Weighted clusters for the spin-1 bilinear-biquadratic model on the line graph of the NbO net, J = (1, 1), b = −1

Spins 1 sit on the infinite line graph of the NbO net (a site on each of its bonds, with two sites joined if those bonds meet). Its 3D cell has six sites (A1 to A6), and A4(−1,−1,−1) is A4 shifted by (−1,−1,−1) cells. Each cell's 18 bonds form two symmetry classes:
class 1, J₁ = 1: A1–A2, A1–A3, A1–A4, A1–A5, A2–A4(−1,−1,−1), A2–A5(0,−1,0), A2–A6(−1,−1,0), A3–A4(−1,0,0), A3–A5(0,0,1), A3–A6(−1,−1,0), A4–A6, A5–A6 (making a connected net)
class 2, J₂ = 1: A1–A6, A1–A6(−1,−1,0), A2–A3, A2–A3(0,−1,−1), A4–A5, A4–A5(1,0,1) (making chains)
H = Σ J [Sᵢ·Sⱼ + b (Sᵢ·Sⱼ)²] counts each bond once, with b = −1 and ħ = 1. Bound the ground-state energy per site, e.

Bounds are rounded outwards (lower ones down, upper ones up), and a tiny safety margin can shift even round values. Gaps and percentages come from the printed numbers.

Let c₁, c₂ be the means of ⟨S·S⟩ over each class and q₁, q₂ those of ⟨(S·S)²⟩ over each class. Then e = 2c₁ + c₂ − 2q₁ − q₂. One bond has S·S = −2, −1, 1 at total spin 0, 1, 2, with levels −6, −2, 0. Term by term, e ≥ −3 × 6 = −18.0000.

Any state bounds e from above. These repeat a unit along the given cell vectors, perhaps with commuting or disjoint gates on top, so that interval arithmetic can evaluate them on the infinite lattice.
optimized unit | repeated by | e ≤
six unentangled spins | (1,0,0) (0,1,0) (0,0,1) | −6 + 10⁻⁶
two 10-site and one 4-site cluster | (2,2,0) (1,0,1) (0,1,1) | −7.0870
one 10-site and one 8-site cluster joined by five 3-site gates | (1,1,3) (1,0,0) (0,1,0) | −7.3949

For Anderson's cluster bound, spread one cell's total couplings, 12 for c₁, 6 for c₂, −12 for q₁ and −6 for q₂, over the matching terms in a cluster, to make an operator W. Averaged over its symmetry copies, ⟨W⟩ = 6e in the ground state, so e ≥ λ/6 for its lowest eigenvalue λ. The weights can be tuned, and other terms added with weights that cancel over equivalent places, since neither changes that average. These are six of 37 clusters tried with tuned weights, each the best trade-off of bound and simplicity in its size range, except V, picked as a weaker contrast:
I, a triangle: A1, A5, A6
II, A1 with four of its six neighbours: A1, A4, A5, A6, A2
III, A1 with its six neighbours: A1, A6, A6(−1,−1,0), A2, A3, A4, A5
IV, a triangle with four of its ten neighbours and one further site: A1, A5, A6, A4, A4(−1,0,−1), A5(1,0,1), A2(0,1,0), A3(0,0,−1)
V, a tetrahedron with four of its twelve neighbours: A1, A4, A5, A6, A1(1,1,0), A4(−1,0,−1), A5(1,0,1), A6(−1,−1,0)
VI, a class-1 bond with its eight neighbours: A1, A2, A3, A6(−1,−1,0), A6, A3(0,−1,−1), A4, A5, A5(0,−1,0), A4(−1,−1,−1)

The table has certified lower bounds on e, with the number of free weights in brackets. The gap is from a row's best bound to the best trial state's energy, relative to 3.3949, that state's depth below the infinite-temperature energy −4.
cluster | sites | bonds by class | equal weights | tuned weights | added pair terms | added four-site terms | gap | seconds
I | 3 | 2+1 | −10.0001 | none free | none free | not run | 77% | <0.1
II | 5 | 5+2 | −9.6601 | −9.0846 (6) | none free | none free | 50% | 0.1
III | 7 | 8+4 | −8.9132 | −8.0715 (4) | none free | none free | 20% | 0.4
IV | 8 | 8+5 | −9.0910 | −8.0709 (14) | −8.0618 (20) | −8.0596 (48) | 20% | 10
V | 8 | 4+6 | −10.2577 | −9.0403 (2) | none free | none free | 48% | 0.5
VI | 10 | 12+6 | −8.9568 | −8.0087 (12) | −7.9845 (18) | not run | 17% | 14
On VI, tuned weights close 61% of the gap from −8.9568 and added pair terms 1.5%. The 7 sites of III beat the 8 of V by 0.9688.

Number the sites of III from 1 to 7. Each row's terms share its weight evenly.
for | terms | equal weight | mean in a ground state of that W | tuned weight
c₁ | 1–4, 1–5, 1–6, 1–7 | 6 | −0.439 | 4.97
c₁ | 2–6, 2–7, 3–4, 3–5 | 6 | −0.659 | 7.03
c₂ | 1–2, 1–3 | 3 | −0.439 | 2.48
c₂ | 4–5, 6–7 | 3 | −0.659 | 3.52
q₁ | 1–4, 1–5, 1–6, 1–7 | −6 | 2.185 | −16.62
q₁ | 2–6, 2–7, 3–4, 3–5 | −6 | 2.659 | 4.62
q₂ | 1–2, 1–3 | −3 | 2.185 | −8.31
q₂ | 4–5, 6–7 | −3 | 2.659 | 2.31
Equal weights let q₁ be 2.185 on 1–4 but 2.659 on the equivalent 2–6. Tuning gives these two terms the weights −4.2 and 1.2, and both means become 2.274 in a mixture of the tuned W's lowest states. For total Sᶻ = 0, 1, 2, 3, 4, W's lowest levels are −48.4300, −48.4289, −48.4228, −48.4228, −48.4228, and no other sector goes below the least of them. With these rounded weights, interval Cholesky factorization proves W ≥ −48.4301, so e ≥ −8.0717. The table's −8.0715 comes from a separate certificate, with the weights tuned to seven decimals.

The best lower bound is the table's entry for VI with added pair terms, whose certificate isn't printed. So −7.9845 ≤ e ≤ −7.3949, which is 1.3949 to 1.9845 below the unentangled state's −6.
uncertified mean | optimum of cluster VI | best trial state | difference × coefficient in e
c₁ | −0.4627 | −0.3373 | 0.2508
c₂ | −0.3736 | −0.3246 | 0.0490
q₁ | 2.2450 | 2.1362 | 0.2176
q₂ | 2.1955 | 2.1235 | 0.0720
The last column adds up to 0.5894, which differs from cluster VI's gap of 0.5896 owing to rounding.

Retuning cluster IV, without added terms, at other values of b gives these bounds, beside its uncertified means:
b | e ≥ | c₁ | c₂ | q₁ | q₂
−1.75 | −13.2438 | −0.37 | −0.37 | 2.31 | 2.31
−1.5 | −11.5126 | −0.38 | −0.38 | 2.31 | 2.31
−1.25 | −9.7852 | −0.39 | −0.39 | 2.30 | 2.29
−0.75 | −6.3768 | −0.45 | −0.44 | 2.24 | 2.24
−0.5 | −4.7136 | −0.48 | −0.47 | 2.19 | 2.18
0 | −1.6667 | −0.62 | −0.43 | 1.64 | 1.65
Used as a trial state at another b, the original ground state has energy e + (2q₁ + q₂)(b + 1), which can't be below that row's bound. Since e ≤ −7.3949, b = 0 gives 2q₁ + q₂ ≥ (−1.6667 + 7.3949)/1 ≥ 5.728 and b = −1.75 gives 2q₁ + q₂ ≤ (−13.2438 + 7.3949)/(−0.75) ≤ 7.799.